Smearing bounds for an electron gas

Point charges Z fill space on a rigid background of charge density −3/(4πr_s³), with Coulomb forces, in Hartree units. We bound the ground-state energy per particle, ε, at r_s = 0.5, 6, 15 and 100.

Species | Fixed share | Z | Principal masses | Statistics
A | 1 | 1 | 1, 1, 20 | Fermi, one flavour

Bounds are rounded outwards (lower ones down, upper ones up) unless marked "about". Gaps come from the printed numbers.

Following Lieb and Narnhofer, smear each charge over a radius R, with a share Q(y) of it within yR. By Newton's theorem that lowers the repulsion, and with the self-energies Z²α/R added the electrostatic energy is positive. Here α = (1 + ∫₀¹Q²/y² dy)/2. The background costs ZβR²/(2r_s³) more, with β = ∫₀¹y² dQ. The best R = r_s∛(Zα/β) bounds the potential energy by −cZ^(5/3)/r_s, where c = (3/2)∛(α²β).

(a) The density ∝ (1 + 4y³)(1 − y²)/y has Q = (70/67)y² − (35/67)y⁴ + (112/67)y⁵ − (80/67)y⁷, so Q²/y² = (4900/4489)y² − (4900/4489)y⁴ + (15680/4489)y⁵ + (1225/4489)y⁶ − (19040/4489)y⁷ + (12544/4489)y⁸ + (5600/4489)y⁹ − (17920/4489)y¹⁰ + (6400/4489)y¹². Then 2α = 1 + 4900/13467 − 980/4489 + 7840/13467 + 175/4489 − 2380/4489 + 12544/40401 + 560/4489 − 17920/49379 + 6400/58357 = 8195180/5777343, and β = 35/67 − 70/201 + 80/67 − 560/603 = 265/603. So ∛(α/β) = 1.173 and c ≤ 0.9070.

(b) The density ∝ (1 + 3y²)(1 − y)/y² has Q = (4/3)y − (2/3)y² + (4/3)y³ − y⁴, so Q²/y² = 16/9 − (16/9)y + 4y² − (40/9)y³ + (28/9)y⁴ − (8/3)y⁵ + y⁶. Then 2α = 1 + 16/9 − 8/9 + 4/3 − 10/9 + 28/45 − 4/9 + 1/7 = 766/315, and β = 4/9 − 1/3 + 4/5 − 2/3 = 11/45. So ∛(α/β) = 1.707 and c ≤ 1.0685.

(c) The density ∝ (1 + 3y) has Q = (4/13)y³ + (9/13)y⁴, so Q²/y² = (16/169)y⁴ + (72/169)y⁵ + (81/169)y⁶. Then 2α = 1 + 16/845 + 12/169 + 81/1183 = 6852/5915, and β = 12/65 + 6/13 = 42/65. So ∛(α/β) = 0.9642 and c ≤ 0.9011.

The uniform ball has α = β = 3/5 and c = 9/10, the best of these. Ideal Fermi seas, with the masses' geometric mean, bound the kinetic energy by about 0.64618/r_s². From above, fermions take the best of a Fermi sea and a polarized determinant of Gaussians on a bcc lattice.

r_s | 0.5 | 6 | 15 | 100
ε ≥, (a) | 0.770 | −0.1333 | −0.05760 | −0.009006
ε ≥, (b) | 0.447 | −0.1602 | −0.06837 | −0.010621
ε ≥, (c) | 0.782 | −0.1323 | −0.05721 | −0.008947
ε ≥, uniform balls | 0.784 | −0.1321 | −0.05713 | −0.008936
ε ≤ | 1.618 (sea) | −0.0654 (crystal) | −0.03844 (crystal) | −0.007717 (crystal)
best gap/(0.9/r_s) | 46% | 44% | 31% | 14%